Exactly solvable pieces for the spin-5/2 Heisenberg model on the pendant-spin square lattice, J = (1, 1)

Spins 5/2 sit on the infinite square lattice with one extra site hanging from every site. Its 2D cell has two sites (A, B), and A(1,0) is A shifted by (1,0) cells. Each cell's three bonds form two symmetry classes:
class 1, J₁ = 1: A–A(1,0), A–A(0,1) (making a connected net)
class 2, J₂ = 1: A–B (to the pendant sites, making dimers)
H = Σ J Sᵢ·Sⱼ counts each bond once, with ħ = 1. Bound the ground-state energy per site, e.

Decimal bounds are rounded outwards (lower ones down, upper ones up). Gaps and percentages come from the printed numbers.

Let cₖ be the mean of ⟨S·S⟩ over class k. The classes have 1 and 1/2 bonds per site, so e = c₁ + (1/2)c₂. An operator inequality on a small piece, averaged over its symmetry copies, constrains c₁ and c₂ in any state. Minimizing e under such constraints gives a lower bound. A piece's sites are numbered as listed, and a sum of spins shares its letter with its quantum number.

Single bonds allow −35/4 ≤ c₁, c₂ ≤ 25/4, so e ≥ −105/8, with the optimum c = (−35/4, −35/4).

Stars.
(a) On the three-arm star {A, B, A(1,0), A(−1,0)}, K = S₂+S₃+S₄ and T = S₁+K give S₁·K = (1/2)T(T+1) − (1/2)K(K+1) − 35/8, with minimum −85/4 at (K, T) = (15/2, 5) (next −75/4 at (13/2, 4), then −65/4 at (11/2, 3)). Its bonds 1–3, 1–4 (class 1) and 1–2 (class 2) give 2c₁ + c₂ ≥ −85/4, which the last optimum's −105/4 violates.
By (a), e = (1/2)(2c₁ + c₂) ≥ −85/8, now at c = (−25/4, −35/4).

Complete multipartite pieces.
(b) On the square {A, A(1,1), A(1,0), A(0,1)} (opposite corners first), K = S₁+S₂, L = S₃+S₄ and T = K+L give K·L = (1/2)T(T+1) − (1/2)L(L+1) − (1/2)K(K+1), with minimum −30 at (K, L, T) = (5, 5, 0) (next −29 at (5, 5, 1)). Its four bonds of class 1 give 4c₁ ≥ −30, which the last optimum's −25 satisfies.
They gain nothing, as c = (−25/4, −35/4) still satisfies the one inequality kept for these pieces.

Trial states give upper bounds.
Put B down and A up, reversing with each step along the first or second axis. Then 2 of 2 and 1 of 1 bonds are antiparallel, so c = (−25/4, −25/4) and e ≤ −75/8 = −9.375.
On each antiparallel bond, with i up and j down, now apply exp(−2iθ SˣᵢSʸⱼ), and write s = sin θ, u = cos θ. These gates commute, and a partner of spin S shortens a site's mean spin by u^(2S). Summing 2S over a site's partners gives m = 25 (A) and 5 (B). With g = uᵐ⁻¹, a gated bond's ⟨S·S⟩ is multiplied by gᵢgⱼ + s(gᵢ + gⱼ):
  c₁ = −(25/4)u⁴⁸ − (25/2)su²⁴
  c₂ = −(25/4)u²⁸ − (25/4)su⁴ − (25/4)su²⁴
At s = 0.05, c ≈ (−6.49209, −6.64896) and e ≤ −9.8165.

Each row keeps the pieces above it, except in the last column. Gaps run from the exact fractions above to the −9.8165 of the gated state, relative to its magnitude.
pieces added | inequalities kept for these pieces (the strongest for each left side) | e ≥ | gap | e ≥ from these and single bonds
single bonds | 4 | −13.1250 | 34% | −13.1250
stars | 5 | −10.6250 | 8.2% | −10.6250
complete multipartite pieces | 1 | −10.6250 | 8.2% | −11.8750
The last column also rests on:
  for complete multipartite pieces, e = (1/2)c₂ + (1/4)(4c₁) ≥ −35/8 − 15/2 = −95/8
Of the inequalities kept in all rows together, four aren't printed above, as no bound in the table needs them.

So −10.6250 ≤ e ≤ −9.8165. With e ≤ −9.8165, the inequalities above force −7.500 ≤ c₁ ≤ −5.441; c₂ ≤ −4.633.

Varying J₂ alone also uses:
  4c₁ ≥ −55/2, from equal weights on the four-arm star {A, A(1,0), A(−1,0), A(0,1), A(0,−1)}
  4c₁ + c₂ ≥ −135/4, from equal weights on the five-arm star {A, B, A(1,0), A(−1,0), A(0,1), A(0,−1)}
The bound is then a broken line:
J₂ | optimal c | e ≥
0 to 1/2 | (−55/8, −25/4) | −55/8 − (25/8)J₂
1/2 to 2 | (−25/4, −35/4) | −25/4 − (35/8)J₂